Thermal magnetization of the spin-½ transverse-field Ising antiferromagnet on the sodalite net at T = 8

The infinite sodalite net has sites A to F in each cell (x,y,z). The bonds are A–B, A–C, A–D(1,0,0), A–E(0,0,−1), B–C(0,1,0), B–D, B–F(0,0,−1), C–E, C–F(1,0,0), D–E(0,1,0), D–F, E–F and their translates, where a bare letter means cell 0. Each site has Pauli matrices X, Y, Z, and H is the sum of XᵢXⱼ over bonds and −(1/2) Zᵢ over sites. Bound ⟨Z₁⟩, where spin 1 is on A, in any equilibrium state at temperature T = 8 that has all of H's symmetries.

Bounds are rounded outwards (lower ones down, upper ones up), unless marked "about". Gaps come from the printed numbers.

In equilibrium no local operator a can lower the free energy, which gives the energy–entropy balance ⟨a†[H,a]⟩/T ≥ ⟨a†a⟩ ln(⟨a†a⟩/⟨aa†⟩). The right side is convex, and so at least its tangent (1 + t)⟨a†a⟩ − c⟨aa†⟩ whenever c ≥ eᵗ.

Number the nearby sites 2 = B, 3 = C, 4 = D(1,0,0), 5 = E(0,0,−1), 6 = C(0,1,0), 7 = D, 8 = F(0,0,−1). Then [H, X₁] = −iY₁ and [H, Z₁] = −2iY₁X₂ − 2iY₁X₃ − 2iY₁X₄ − 2iY₁X₅, and so on. Symmetry, with complex conjugation, reduces the averages needed below to m₁ = ⟨Z₁⟩, m₂ = ⟨X₁X₂⟩, m₃ = ⟨Y₁Y₂⟩, m₄ = ⟨Z₁X₂X₃⟩, m₅ = ⟨Z₁X₂X₅⟩, m₆ = ⟨X₂X₃⟩ and m₇ = ⟨X₂X₅⟩. Each inequality is scaled to whole numbers.

For a lower bound:
a = X₂ has ⟨a†a⟩ = 1, ⟨aa†⟩ = 1 and ⟨a†[H,a]⟩ = m₁, and with t = 0, c = 1 gives m₁ ≥ 0.
So m₁ ≥ 0.

For an upper bound:
a = X₂ − iY₂ has ⟨a†a⟩ = 2 + 2m₁, ⟨aa†⟩ = 2 − 2m₁ and ⟨a†[H,a]⟩ = 2 + 2m₁ − 8m₂, and with t = 1/4, c = 9/7 gives 9 − 135m₁ − 28m₂ ≥ 0.
a = X₂ − iY₂ + X₁Z₂ has ⟨a†a⟩ = 3 + 2m₁ − 2m₂, ⟨aa†⟩ = 3 − 2m₁ + 2m₂ and ⟨a†[H,a]⟩ = 6 + 5m₁ − 17m₂ − m₃ + 4m₄ + 2m₅ + 8m₆ + 4m₇, and with t = 1/2, c = 5/3 gives 30 − 137m₁ + 101m₂ − 3m₃ + 12m₄ + 6m₅ + 24m₆ + 12m₇ ≥ 0.
Stationarity, ⟨[H, X₁Y₂]⟩ = 0, gives −2m₁ − m₂ + m₃ − 4m₄ − 2m₅ = 0.
Added with weights 4, 1, 3, these make 66 − 683m₁ − 14m₂ + 24m₆ + 12m₇ ≥ 0. As no m exceeds 1 in size, m₁ ≤ 116/683, about 0.170.

Imposing this for every a on k connected sites, at 12 equally spaced t up to ±0.55, with stationarity and positive density matrices on k + 1 sites, is a semidefinite program. Gaps are relative to the last interval's midpoint, 0.0630.
k | shapes of k sites | unknown averages | m₁ ≥ | m₁ ≤ | gap | time
1 | 1 | 4 | 0.029 | 0.121 | 146% | 0.09 s
2 | 1 | 20 | 0.048 | 0.084 | 57% | 0.2 s
3 | 2 | 137 | 0.051 | 0.075 | 38% | 3 s

At k = 3, the range is [−0.869, 0.869] without the balance inequalities, [0.051, 0.130] with only the negative t, [0.046, 0.075] with only the positive t, and [0.048, 0.077] with four t up to ±0.45. Leaving out stationarity gives [0.050, 0.077]. At other temperatures, with the t spaced to suit, it is [0.014, 0.017] at T = 32, [0.028, 0.035] at T = 16, [0.083, 0.170] at T = 4 and [0.104, 0.353] at T = 2.